Which of P, Q, G, T1 and T2 are needed: 8 electrons in 7 orbitals of azete

Azete (C₃H₃N, SMILES C1=CN=C1, with its heavy atoms numbered from the left). Bond lengths in Å: N–C4 1.27; C4–H7 1.08. We keep 8 electrons in 7 atom-centred combinations of RHF/6-31G* orbitals, and freeze the other 20. They are 1 = sp(N→C4), 2 = sp(C4→N), 3 = sp(C4→H7), 4 = s(H7), 5 = sp(N), 6 = p(N), 7 = p(C4).

H = Σ h_pq E_pq + ½ Σ (pq|rs)(E_pq E_rs − δ_qr E_ps), where E_pq = a_p†a_q + b_p†b_q, and a and b annihilate up and down electrons. Our bounds are for this finite model, defined by these rounded integrals, with h_pq = h_qp, (pq|rs) = (qp|rs) = (rs|pq) and all others zero. Repulsion integrals under 8 were replaced by their mean field. All energies are in millihartree.
h11 = −4332, h22 = −3748, h33 = −3497, h44 = −2545, h55 = −3790, h66 = −3784, h77 = −3329, h12 = −671, h13 = 79, h14 = −77, h15 = −189, h23 = −111, h24 = −91, h25 = 22, h34 = −414, h35 = −14, h45 = 12, h67 = −78
(11|11) = 1000, (11|22) = 588, (11|33) = 409, (11|44) = 273, (11|55) = 642, (11|66) = 733, (11|77) = 430, (22|22) = 820, (22|33) = 649, (22|44) = 376, (22|55) = 387, (22|66) = 445, (22|77) = 626, (33|33) = 847, (33|44) = 514, (33|55) = 293, (33|66) = 330, (33|77) = 625, (44|44) = 809, (44|55) = 221, (44|66) = 237, (44|77) = 382, (55|55) = 762, (55|66) = 641, (55|77) = 310, (66|66) = 723, (66|77) = 360, (77|77) = 622
(12|12) = 19, (13|13) = 9, (15|15) = 43, (16|16) = 84, (23|23) = 57, (24|24) = 10, (25|25) = 19, (27|27) = 76, (34|34) = 15, (37|37) = 72, (56|56) = 84
(11|12) = 24, (11|13) = −50, (11|15) = 33, (11|23) = 9, (11|24) = 26, (11|25) = −10, (11|34) = −14, (22|12) = 38, (22|15) = 16, (22|24) = 35, (22|25) = −69, (22|34) = −26, (33|13) = 33, (33|15) = 18, (33|25) = −49, (33|35) = −10, (33|67) = −18, (44|13) = 18, (44|15) = 13, (44|24) = −31, (44|25) = −19, (44|34) = 20, (44|67) = −8, (55|12) = −13, (55|13) = −28, (55|23) = 13, (55|24) = 14, (55|25) = 42, (55|45) = 8, (55|67) = −19, (66|13) = −34, (66|15) = 19, (66|23) = 9, (66|24) = 18, (66|25) = 14, (66|34) = −9, (66|67) = −12, (77|12) = 10, (77|13) = 12, (77|15) = 15, (77|24) = 19, (77|25) = −48, (77|34) = −12, (77|67) = −8
(12|25) = −8, (15|23) = 8, (16|26) = 8, (16|27) = 25, (16|37) = 8, (16|56) = 46, (26|27) = 12, (26|56) = 9, (27|37) = 37, (27|56) = 12, (27|57) = −10, (36|37) = −8, (56|57) = −9

We want the energy E of the lowest singlet to within 1.5. In which order should the standard conditions be added, and which make others redundant? The variational 2-RDM (two-electron reduced density matrix) lower bound, or bootstrap, is a semidefinite program. Its unknowns are the one- and two-body moments (expectation values), and it minimizes ⟨H⟩ under conditions that the true state meets. The moments that it finds, the minimizer, need not be those of any state. They can be taken real, and averaged over spin rotations and the changes of orbitals' signs that leave H unchanged. They obey the sum rules ⟨N⟩ = 8, ⟨E_pq N⟩ = 8⟨E_pq⟩ and ⟨S²⟩ = 0, with ⟨b_p†a_q S₊⟩ = 0 since S₊ = Σ a_p†b_p annihilates a singlet. The usual conditions are ⟨O†O⟩ ≥ 0 for every O that removes two electrons (the P condition), adds two (Q) or moves one (G), and each splits into a singlet and a triplet block by the spin of O. We start with G alone. We leave aside doublet T2, which is by far the largest block. At each step we try several further conditions, and keep the cheapest that meets the target, or else the cheapest that gains at least half as much as the best.

For orbital 1, say, α1 = a1†a1, β1 = b1†b1, α1′ = 1 − α1, n1 = E11, m1 = 2 − n1, q1 = n1 − 1, S1 is its spin, and s1 projects on single occupation. A configuration lists the number of electrons in each orbital. The upper bound comes from a trial state, here the lowest singlet eigenvector, at −18562.062. Its main configurations, with their weights rounded down, are 1111211 21.2%, 2011211 11.1%, 1120211 10.0%, 1111220 6.9%, 0211211 6.0%, 2020211 5.7%. Numbers are computed in floating point unless they are called proved. Proved bounds are rounded outwards. Unproved energies and gains can be off by 1 in their last digit, as we round them so that they add up. Working uses the printed numbers, an expectation value given without working uses the unrounded moments, and a 0 may be a small number rounded.

Step 1. G alone gives −18582.901, which leaves a gap of 20.839. We show a few of the moments, rounded, in units of 10⁻³. We mostly pick ones that differ a lot from the trial state's, or that a test below depends on.
moment | meaning | trial state | minimizer
s4 | s(H7) singly occupied | 572 | 598
S1·S2 | spin correlation of sp(N→C4) and sp(C4→N) | −407 | −430
S3·S4 | spin correlation of sp(C4→H7) and s(H7) | −426 | −446
E15² | a pair from sp(N) to sp(N→C4) | −9 | −57
E42² | a pair from sp(C4→N) to s(H7) | −4 | −83
E65² | a pair from sp(N) to p(N) | −20 | −74
E73² | a pair from sp(C4→H7) to p(C4) | −8 | −90
Against the trial state, the minimizer changes the terms of H that move no electrons by −14.02. Among the others, it saves most on moving a pair from sp(C4→H7) to p(C4) (−5.91), then a pair from sp(C4→N) to sp(C4→H7) (−4.89), then a pair from sp(N) to p(N) (−4.54).

To find the numbered tests, we scan thousands of simple inequalities at the minimizer, and pick a few that it breaks, favouring short ones with a large estimated gain.

(1) This tests the amplitude for moving a pair from sp(N) to p(N) with the Q operators u = a5†b5†, v = a6†b6† and w = a1†b1†.
⟨u†u⟩ = ⟨α5′β5′⟩ = 1
⟨v†v⟩ = ⟨α6′β6′⟩ = ⟨1 − α6 − β6 + α6β6⟩ = 1000 − 560 − 560 + 217 = 97
⟨w†w⟩ = ⟨α1′β1′⟩ = ⟨1 − α1 − β1 + α1β1⟩ = 1000 − 556 − 556 + 268 = 156
⟨u†v⟩ = ⟨a6†b6†b5a5⟩ = −37
⟨u†w⟩ = ⟨a1†b1†b5a5⟩ = −28
⟨v†w⟩ = ⟨a6†b6†b1a1⟩ = −23
For O = 6u + 2v + w, ⟨O†O⟩ = 36(1) + 4(97) + 156 + 24(−37) + 12(−28) + 4(−23) = −736, which is impossible. The trial state gives 302.

(2) This tests the amplitude for moving an electron from sp(C4→H7) to s(H7) with the P operators u = a4b4, v = a3b4 and w = a2b2.
⟨u†u⟩ = ⟨α4β4⟩ = 134
⟨v†v⟩ = ⟨α3β4⟩ = 298
⟨w†w⟩ = ⟨α2β2⟩ = 160
⟨u†v⟩ = ⟨a4†a3β4⟩ = 200
⟨u†w⟩ = ⟨a4†b4†b2a2⟩ = −41
⟨v†w⟩ = ⟨a3†b4†b2a2⟩ = −7
For O = 6u − 4v + w, ⟨O†O⟩ = 36(134) + 16(298) + 160 − 48(200) + 12(−41) − 8(−7) = −284, which is impossible. The trial state gives 236.

Erdahl's T1 condition is ⟨O†O + OO†⟩ ≥ 0 for any sum O of products of three annihilators. The three-body terms cancel. T2 is like T1, but for products of a creator followed by two annihilators. Doublet or quartet limits O to that spin.
A condition's cost is its number of Lagrange multipliers: one for an equation or inequality, and r(r + 1)/2 for each spin block with r rows, which makes 3724 for P, Q and G. Its least eigenvalue is that of its matrix at the current minimizer, in the moments' units, with a row for each distinct product of operators. Its gain is the rise in the bound when we add it and solve again.
condition | cost | least eigenvalue | gain
singlet P | 406 | −59 | 6.888
triplet P | 231 | −1.4 | 0.168
singlet Q | 406 | −63 | 10.758
triplet Q | 231 | −1.9 | 1.048
doublet T1 | 6328 | −54 | 17.107
quartet T1 | 630 | −4.6 | 1.828
quartet T2 | 10878 | −26 | 17.195
We keep singlet Q, and the gap falls to 10.081.

Step 2. The unit is now 10⁻⁴.
moment | meaning | trial state | minimizer
S3·S4 | spin correlation of sp(C4→H7) and s(H7) | −4260 | −4365
S4·S6 | spin correlation of s(H7) and p(N) | 192 | 270
S4·S7 | spin correlation of s(H7) and p(C4) | −207 | −284
E73² | a pair from sp(C4→H7) to p(C4) | −80 | −325
E63E74 | electrons from sp(C4→H7) to p(N) and from s(H7) to p(C4) | 118 | 407

(3) This tests the amplitude for moving two electrons from sp(C4→H7) and s(H7) to p(N) and p(C4) with the T2 operators u = a6†a3a4, v = b4†a4b7 and w = b6†a3b4, writing (u,v) for ⟨u†v + vu†⟩.
(u,u) = ⟨α3α4α6′ + α3′α4′α6⟩ = ⟨α6 + α3α4 − α3α6 − α4α6⟩ = 5630 + 4 − 3126 − 2501 = 7
(v,v) = ⟨α4β4′β7 + α4′β4β7′⟩ = ⟨β4 − α4β4 + α4β7 − β4β7⟩ = 4332 − 1409 + 2036 − 1846 = 3113
(w,w) = ⟨α3β4β6′ + α3′β4′β6⟩ = ⟨β6 + α3β4 − α3β6 − β4β6⟩ = 5630 + 2914 − 3304 − 2501 = 2739
(u,v) = ⟨−a6†b7†b4a3⟩ = −184
(u,w) = ⟨a4†b6†b4a6⟩ = −180
(v,w) = 0
For O = 18u + v + w, (O,O) = 324(7) + 3113 + 2739 + 36(−184) + 36(−180) + 2(0) = −4984, which is impossible. The trial state gives 5699.

(4) This tests the amplitude for moving two electrons from sp(C4→H7) and s(H7) to p(N) and p(C4) with the Q operators u = b1†b2†, v = b3†b4† and w = b6†b7†.
⟨u†u⟩ = ⟨β1′β2′⟩ = ⟨1 − β1 − β2 + β1β2⟩ = 10000 − 5539 − 4474 + 16 = 3
⟨v†v⟩ = ⟨β3′β4′⟩ = ⟨1 − β3 − β4 + β3β4⟩ = 10000 − 5654 − 4332 + 4 = 18
⟨w†w⟩ = ⟨β6′β7′⟩ = ⟨1 − β6 − β7 + β6β7⟩ = 10000 − 5630 − 4410 + 39 = −1, which is already impossible
⟨u†v⟩ = ⟨b3†b4†b2b1⟩ = 8
⟨u†w⟩ = ⟨b6†b7†b2b1⟩ = −11
⟨v†w⟩ = ⟨b6†b7†b4b3⟩ = 19
For O = u − v + w, ⟨O†O⟩ = 3 + 18 + (−1) − 2(8) + 2(−11) − 2(19) = −56, which is impossible. The trial state gives 13.4.

condition | cost | least eigenvalue | gain
singlet P | 406 | −171 | 1.988
triplet P | 231 | −23 | 0.712
triplet Q | 231 | −25 | 0.966
doublet T1 | 6328 | −165 | 7.947
quartet T1 | 630 | −27 | 1.994
quartet T2 | 10878 | −76 | 7.791
The last addition has raised the gain of triplet P from 0.168 to 0.712. We keep doublet T1, and the gap falls to 2.134.

Step 3. The unit is now 10⁻⁵.
moment | meaning | trial state | minimizer
m5q6 | holes in sp(N) times excess electrons in p(N) | 288 | 508
S3·S6 | spin correlation of sp(C4→H7) and p(N) | −2051 | −2272
S4·S7 | spin correlation of s(H7) and p(C4) | −2068 | −2328
E32 | an electron from sp(C4→N) to sp(C4→H7) | −1487 | −1383
E76 | an electron from p(N) to p(C4) | 90350 | 90070

(5) This tests the amplitude for moving an electron from p(N) to p(C4) with the T1 operators u = a3a4a7 and v = a3a4a6.
(u,u) = ⟨α3α4α7 + α3′α4′α7′⟩ = ⟨1 − α3 − α4 − α7 + α3α4 + α3α7 + α4α7⟩ = 30
(v,v) = ⟨α3α4α6 + α3′α4′α6′⟩ = ⟨1 − α3 − α4 − α6 + α3α4 + α3α6 + α4α6⟩ = 122
(u,v) = ⟨−a7†a6 + a7†a6α3 + a7†a6α4⟩ = 114
For O = 3u − 2v, (O,O) = 9(30) + 4(122) − 12(114) = −610, which is impossible. The trial state gives 306.

(6) This tests the amplitude for moving an electron from sp(N) to sp(C4→H7) with the Q operators u = b5†b6†, v = b2†b7† and w = b3†b6†.
⟨u†u⟩ = ⟨β5′β6′⟩ = ⟨β5′ − β5′β6⟩ = 54
⟨v†v⟩ = ⟨β2′β7′⟩ = ⟨1 − β2 − β7 + β2β7⟩ = 30092
⟨w†w⟩ = ⟨β3′β6′⟩ = ⟨1 − β3 − β6 + β3β6⟩ = 18512
⟨u†v⟩ = ⟨b2†b7†b6b5⟩ = 947
⟨u†w⟩ = ⟨−b3†b5 + b3†b5β6⟩ = −971
⟨v†w⟩ = ⟨b2†b7†b6b3⟩ = 218
For O = 20u − v + w, ⟨O†O⟩ = 400(54) + 30092 + 18512 − 40(947) + 40(−971) − 2(218) = −6952, which is impossible. The trial state gives 8786.

condition | cost | least eigenvalue | gain
singlet P | 406 | −83 | 0.195
triplet P | 231 | 11 | 0.000
triplet Q | 231 | −44 | 0.087
quartet T1 | 630 | −64 | 0.218
quartet T2 | 10878 | −77 | 0.559
The last addition has cut the gain of triplet P from 0.712 to 0.000. We keep quartet T2, and the gap falls to 1.575.

Step 4.
moment | meaning | trial state | minimizer
m5q6 | holes in sp(N) times excess electrons in p(N) | 288 | 476
q4q7 | excess electrons in s(H7) times excess electrons in p(C4) | 2938 | 2808
S1·S4 | spin correlation of sp(N→C4) and s(H7) | 531 | 635
S2·S3 | spin correlation of sp(C4→N) and sp(C4→H7) | 513 | 616
E32 | an electron from sp(C4→N) to sp(C4→H7) | −1487 | −1447
Against the trial state, the minimizer changes the terms of H that move no electrons by −2.12. Among the others, it saves most on moving an electron from sp(C4→N) to sp(C4→H7) (−0.52), then an electron from sp(N) to sp(N→C4) (−0.43).

(7) This tests the amplitude for moving an electron from p(N) to p(C4) with the Q operators u = b5†b6†, v = b5†b7† and w = b2†b6†.
⟨u†u⟩ = ⟨β5′β6′⟩ = ⟨β5′ − β5′β6⟩ = 361 − 302 = 59
⟨v†v⟩ = ⟨β5′β7′⟩ = ⟨β5′ − β5′β7⟩ = 361 − 211 = 150
⟨w†w⟩ = ⟨β2′β6′⟩ = ⟨1 − β2 − β6 + β2β6⟩ = 100000 − 44671 − 56294 + 25947 = 24982
⟨u†v⟩ = ⟨−b7†b6β5′⟩ = −71
⟨u†w⟩ = ⟨−b2†b5 + b2†b5β6⟩ = −557 + (−170) = −727
⟨v†w⟩ = ⟨b2†b6†b7b5⟩ = −508
For O = 20u + 11v + w, ⟨O†O⟩ = 400(59) + 121(150) + 24982 + 440(−71) + 40(−727) + 22(−508) = −4764, which is impossible. The trial state gives 6803.

(8) This tests the amplitude for moving an electron from sp(N) to s(H7) with the T1 operators u = a3a4a7, v = a2a4a6 and w = a3a5a7.
(u,u) = ⟨α3α4α7 + α3′α4′α7′⟩ = ⟨1 − α3 − α4 − α7 + α3α4 + α3α7 + α4α7⟩ = 38
(v,v) = ⟨α2α4α6 + α2′α4′α6′⟩ = ⟨1 − α2 − α4 − α6 + α2α4 + α2α6 + α4α6⟩ = 25850
(w,w) = ⟨α3α5α7 + α3′α5′α7′⟩ = ⟨α5′ − α3α5′ + α3α7 − α5′α7⟩ = 25083
(u,v) = ⟨a3†a7†a6a2⟩ = −832
(u,w) = ⟨−a4†a5 + a4†a5α3 + a4†a5α7⟩ = −1090
(v,w) = 0
For O = 20u + v + w, (O,O) = 400(38) + 25850 + 25083 + 40(−832) + 40(−1090) + 2(0) = −10747, which is impossible. The trial state gives 10310.

condition | cost | least eigenvalue | gain
singlet P | 406 | −84 | 0.223
triplet P | 231 | 16 | 0.000
triplet Q | 231 | −23 | 0.078
quartet T1 | 630 | −40 | 0.139
We keep triplet Q, and the gap falls to 1.497.

That meets the target. Have later blocks made earlier ones redundant? We try without each, as long as one of P, Q and G stays whole to keep the moments bounded.
without | cost saved | gap
singlet G | 1225 | 28.733
triplet G | 1225 | 2.282
singlet Q | 406 | 1.857
doublet T1 | 6328 | 2.202
quartet T2 | 10878 | 2.047
triplet Q | 231 | 1.575
The target needs each of these.

T2′ extends T2 by letting each of its two squares add its own single annihilators, on any of the same orbitals, to O.
We are left with singlet G, triplet G, singlet Q, doublet T1, quartet T2 and triplet Q, which cost 20293 and leave 1.497. For comparison, P, Q and G leave 6.836, and all nine blocks leave 1.252. Adding all of T2′ to those, at a cost of 74781, would leave 0.156.

For the conditions that we kept, the Lagrange multipliers write H as a constant plus terms with nonnegative expectation values (a sum-of-squares certificate, too long to print). Rounding them and the trial state, checking in exact arithmetic and rounding the result outwards proves −18563.559 ≤ E ≤ −18562.061.
Evaluating the certificate in the trial state shows where the remaining gap is, rounded so as to add up: 0.482 in singlet G, 0.089 in triplet G, 0.087 in singlet Q, 0.363 in doublet T1, 0.449 in quartet T2 and 0.027 in triplet Q.